Bounds on ground-state correlations in the spinless t–V model on the chain of corner-sharing tetrahedra at n = 1/3

Spinless fermions move on an infinite one-dimensional lattice with sites A, B and C in each cell. Each cell's bonds, with the far end's cell offset in brackets, are of three types:
  α: A–B, A–C, B–A(1), C–A(1)
  β: B–C
  γ: A–A(1)
Coordination numbers are 6 for A, and 3 for B and C.

  H = Σ_bonds [−t T_ij + V n_i n_j],

with T_ij = c†_i c_j + h.c. and n_i = c†_i c_i. Here t = 1 and V = 0.5. There are n = 1/3 fermions per site, or 1 per cell, and e is the ground-state energy per site. What can be proved about ⟨n(B0) n(C0)⟩ and ⟨T(B0,C0)⟩ and about other local means, in any ground state averaged over the translations and point symmetries of H? Sites are named by position, so B1 is site B of cell 1.

Bounds and proved ranges are rounded outwards (lower ends down, upper ends up). Percentages come from the printed numbers.

The state's expectation values (moments) have the given density, and obey four more kinds of constraint. Minimizing and maximizing a mean over all symmetric moments that do so is a semidefinite program, whose dual certifies the range.

Positivity: ⟨O†O⟩ ≥ 0 for every O on one bond, and for all linear combinations of the following. Operators are taken from windows: those of radius 0 to 4, counted in bonds, around the site B0 hold 1, 4, 10, 16 and 22 sites. The largest supplies c_i. That of radius 2 supplies n_i; c†_i c_j; c_i c_j; ñ_i c_j; ñ_i c_l. Here a pair i, j is a bond; l is two bonds from i; ñ_i = n_i − ½. Adjoints are included. Positivity is also imposed for all O on the sites A0 B0 C0 A1 B1 C1. These involve 649 moments and give e ≥ −0.818060.

Energy: a ground state lies below every trial state. Uncorrelated sites, filled at random, have energy 1/9. A Hartree–Fock state with about equal densities on equivalent sites gives e ≤ −0.817897. A matrix-product state of bond dimension 16 gives e ≤ −0.818043. So the moments' energy is held below −0.818043.

Stationarity: ⟨[H, O]⟩ = 0 for every number-conserving O. A search among O of low degree gave 19 independent equations with no new moments, raising the bound to −0.818059. Examples follow.
O = c†_i c_j − h.c., with i = B1, j = A1, gives after merging equivalent terms
  −2⟨n(A1)⟩ + 2⟨n(B1)⟩ + ⟨T(B1,C1)⟩ − ⟨T(A1,A2)⟩ + ⟨T(A0,B1)⟩ + ⟨T(B0,B1)⟩ + ⟨T(C0,B1)⟩ − 0.5⟨n(A0) T(A1,B1)⟩ − 0.5⟨n(B0) T(A1,B1)⟩ − 0.5⟨n(C0) T(A1,B1)⟩ = 0.
From the best trial state's unrounded means these terms are about −0.584, 0.708, 0.708, −0.269, −0.058, −0.135, −0.135, −0.063, −0.086 and −0.086, which cancel to three decimals.
O = n_k c†_i c_j − h.c., with i = B1, j = A1, k = C1, gives after merging equivalent terms
  −2⟨n(A1) n(B1)⟩ + 2⟨n(B1) n(C1)⟩ + ⟨n(A1) T(B1,C1)⟩ − ⟨n(B1) T(A1,A2)⟩ + ⟨n(B1) T(A0,C1)⟩ + ⟨n(B1) T(B0,C1)⟩ + ⟨n(C1) T(B0,B1)⟩ − ⟨T(A1,B1) T(C1,A2)⟩ − 0.5⟨n(A0) n(B1) T(A1,C1)⟩ − 0.5⟨n(B0) n(B1) T(A1,C1)⟩ − 0.5⟨n(B0) n(C1) T(A1,B1)⟩ = 0.
From the best trial state's unrounded means these terms are about −0.12, 0.00, 0.12, −0.01, 0.00, 0.00, 0.00, 0.01, 0.00, 0.00 and 0.00, which cancel to two decimals.

Stability: the state is a ground state of H − μN for some chemical potential μ, so ⟨O†[H − μN, O]⟩ ≥ 0. This is imposed for linear combinations of one-site operators from the window of radius 2. Since μ is unknown, they have to conserve N. For Hermitian O it is the sum rule ⟨[O, [H, O]]⟩ ≥ 0:
  O = n(B0) gives 2⟨T(A0,B0)⟩ + ⟨T(B0,C0)⟩ ≥ 0.

The table has the proved ranges as constraints are added, and then as some are weakened again.
constraints | ⟨n(B0) n(C0)⟩ | ⟨T(B0,C0)⟩ | seconds
single bonds and energy | 0.0000 to 0.4007 | −0.7070 to 0.9355 | <0.1
positivity and energy | 0.0000 to 0.0001 | 0.7052 to 0.7105 | 4
+ stationarity | 0.0000 to 0.0001 | 0.7077 to 0.7080 | 4
+ stability | 0.0000 to 0.0001 | 0.7077 to 0.7080 | 4
no energy ceiling | 0.0000 to 0.3901 | −0.3013 to 0.7281 | 3
no energy ceiling and no stability | 0.0000 to 0.3901 | −1.0000 to 0.7281 | 3

With all constraints, the proved ranges are these, beside uncertified values.
mean | bonds apart | proved range | best trial state | mean field
⟨n(A0)⟩ | 0 | 0.2920 to 0.2923 | 0.2921 | 0.2919
⟨n(B0)⟩ | 0 | 0.3538 to 0.3540 | 0.3539 | 0.3541
⟨T(B0,C0)⟩ | 1 | 0.7077 to 0.7080 | 0.7079 | 0.7081
⟨T(A0,A1)⟩ | 1 | 0.2691 to 0.2698 | 0.2695 | 0.2694
⟨T(A0,B0)⟩ | 1 | 0.4081 to 0.4084 | 0.4082 | 0.4083
⟨T(A0,A2)⟩ | 2 | −0.0273 to −0.0254 | −0.0262 | −0.0261
⟨T(B0,C1)⟩ | 2 | −0.1349 to −0.1345 | −0.1347 | −0.1347
⟨T(A0,B1)⟩ | 2 | −0.0585 to −0.0576 | −0.0581 | −0.0581
⟨n(B0) n(C0)⟩ | 1 | 0.0000 to 0.0001 | 0.0000 | 0.0000
⟨n(A0) n(A1)⟩ | 1 | 0.0658 to 0.0663 | 0.0661 | 0.0671
⟨n(A0) n(B0)⟩ | 1 | 0.0614 to 0.0616 | 0.0615 | 0.0617
⟨n(A0) n(B1)⟩ | 2 | 0.1028 to 0.1035 | 0.1032 | 0.1025
⟨n(B0) n(B1)⟩ | 2 | 0.1206 to 0.1211 | 0.1209 | 0.1208
⟨n(A0) n(A2)⟩ | 2 | 0.0839 to 0.0874 | 0.0855 | 0.0850

The ranges prove, for instance, ⟨n(B0)⟩ > ⟨n(A0)⟩, ⟨T(B0,C0)⟩ > ⟨T(A0,A1)⟩, ⟨T(B0,C0)⟩ > ⟨T(A0,B0)⟩ and ⟨T(A0,B0)⟩ > ⟨T(A0,A1)⟩. They exclude the mean-field value of ⟨n(A0)⟩, ⟨n(B0)⟩, ⟨T(B0,C0)⟩, ⟨n(A0) n(A1)⟩, ⟨n(A0) n(B0)⟩ and ⟨n(A0) n(B1)⟩. The energy itself is known to 0.0017% of the 0.929154 gained over the uncorrelated sites: −0.818059 ≤ e ≤ −0.818043.